One biased qubit and two modes with rotating-wave and transverse coupling

With Pauli matrices X, Y, Z and untruncated oscillators a and b, in units of a's quantum,
H = 0.1X + a†a + 1.5b†b + [(X − iY)a† + h.c.] + 0.8X(b + b†).
Bound the ground energy E from below, by sums of squares and by constraints on the ground state's moments.

Bounds are rounded outwards (lower ones down, upper ones up). Gaps and percentages come from the printed numbers, unless stated otherwise.

H is real. A Ritz state with up to 10 quanta gives E ≤ −1.8434696, which is S ≈ 1.74 below the uncoupled level at −0.100. Dropping the squares A†A with A = X − iY + a and 1.5A†A with A = (8/15)X + b leaves −182/75 + 0.1X − 2Z, so E ≥ −4.4292, a gap of 1.5 S.

Any other squares A†A may be dropped too, if what remains acts on the qubit alone. Letting A combine a, a†, b, b† and qubit operators of the same symmetry gives −2.7714, closing 64% of that gap. Further terms in A, the best pair first, with the runners-up in brackets:
Za and Za†: −1.9392, 96% closed (in their place, the pair with Zb would reach about −2.5199 and that with iYa −2.7709).
Xa and Xa†: −1.9208, 97% closed (in their place, the pair with iYa would reach about −1.9213 and that with Zb −1.9246).
Zb and Zb†: −1.9060, 98% closed (in their place, the pair with Xb would reach about −1.9168 and that with iYa −1.9191).

Pruned and rounded, such a certificate is H = R + Σ Qᵢⱼvᵢ†vⱼ, with Q positive semidefinite and given by its lower triangle:
v = (X, iY, a, a†, b, b†, Za, Za†),
Q = [1.34; 0.17, 0.21; 0.43, 0.02, 0.28; 0.39, 0.1, 0.16, 0.19; 0.63, 0.03, −0.08, −0.06, 1.45; 0.17, 0.03, 0.06, 0.08, 0, 0.05; −0.47, 0.07, −0.18, −0.15, −0.08, −0.08, 0.33; 0.45, 0.11, 0.15, 0.18, 0.08, 0.08, −0.16, 0.2].
Expanding reproduces H's terms with oscillators, for example:
Xa: 0.43 + 0.39 + 0.07 + 0.11 = 1
iYa: 0.47 + 0.45 − 0.02 + 0.1 = 1
Xb: 0.63 + 0.17 = 0.8
a†a: 0.28 + 0.19 + 0.33 + 0.2 = 1
b†b: 1.45 + 0.05 = 1.5
iYb: −0.03 + 0.03 = 0
a²: 0.16 − 0.16 = 0
ab: 0.06 − 0.06 = 0
b†a: −0.08 + 0.08 = 0
Za²: 0.15 − 0.15 = 0
What remains is R = −1.99 + 0.1X − 0.02Z, whose lowest eigenvalue gives E ≥ −2.092. This short version closes 90% of the first gap.

Allowing every A that is linear in the oscillators is the same as minimizing ⟨H⟩ over moments of degree 2 with all ⟨A†A⟩ ≥ 0, and gives −1.9016. An eigenstate also has ⟨[H, O]⟩ = 0, which that optimum violates. Of the most violated cases, these four gain most, with shares from unrounded bounds:
[H, Xa] = −1 − Z − Xa + 2(Za² − Za†a) has the mean 0.39. Imposed alone, it closes 27% of what is left.
[H, Xb] = −0.8 − 1.5Xb + 2(Zab − Za†b) has the mean 0.25. Imposed alone, it closes 25% of what is left.
[H, iYb] = −0.8Z − 1.5iYb − 0.2Zb − 2(Zab + Za†b) − 1.6(Zb² + Zb†b) has the mean −0.28. Imposed alone, it closes 10% of what is left.
[H, iYa] = −1 − Z − iYa − 0.2Za − 2(Za² + Za†a) − 1.6(Zab + Zb†a) has the mean −0.35. Imposed alone, it closes 9.0% of what is left.
A ground state has ⟨O†[H, O]⟩ ≥ 0 as well, since O cannot lower its energy. The cases that limit the fourth moments are
O = a²: ⟨2Xa†²a − 2iYa†²a + 2a†²a²⟩ ≤ 0.
O = ab: ⟨0.8Xa†b†a + Xa†b†b − iYa†b†b + 2.5a†b†ab⟩ ≤ 0.
O = b²: ⟨1.6Xb†²b + 3b†²b²⟩ ≤ 0.

In the table O runs over the products whose commutator fits the degree, and ⟨Oᵢ†[H, Oⱼ]⟩ is a positive matrix.
constraints | moments | lower bound | gap/S | time
degree 2: squares | 32 | −1.9016 | 0.033 | 10 ms
and [H, O] | 32 | −1.8598 | 0.0094 | 20 ms
and O†[H, O] | 32 | −1.8593 | 0.0091 | 20 ms
degree 4: squares alone | 145 | −1.9016 | 0.033 | 0.1 s
and O†[H, O] for O = a², ab, b² | 145 | −1.8506 | 0.0041 | 70 ms
and [H, O] | 145 | −1.84446 | 5.7e-4 | 90 ms
and O†[H, O] | 145 | −1.8434771 | 4.3e-6 | 0.2 s
Squares of degree 4 alone gain nothing, as their quartic terms cannot cancel. The solver's residuals are bounded with the ground state's ‖aᵏψ‖ ≤ 2ᵏ and ‖bᵏψ‖ ≤ (8/15)ᵏ, which follow from taking those powers for O. Maximizing ⟨H⟩ under the last row's constraints gives E ≤ −1.8399 with no trial state.

With ⟨H⟩ held below the Ritz bound, the sixth row encloses these moments of the equal mixture of ground states:
moment | first row's optimum (uncertified) | proved
⟨X⟩ | −0.250 | [−0.55, −0.47]
⟨Xa⟩ | −0.782 | [−0.69, −0.65]
⟨iYa⟩ | −0.298 | [−0.35, −0.33]
⟨Xb⟩ | −0.441 | [−0.376, −0.367]
⟨a²⟩ | 0.484 | [0.31, 0.35]
⟨a†a⟩ | 0.683 | [0.56, 0.62]
⟨b†b⟩ | 0.204 | [0.156, 0.166]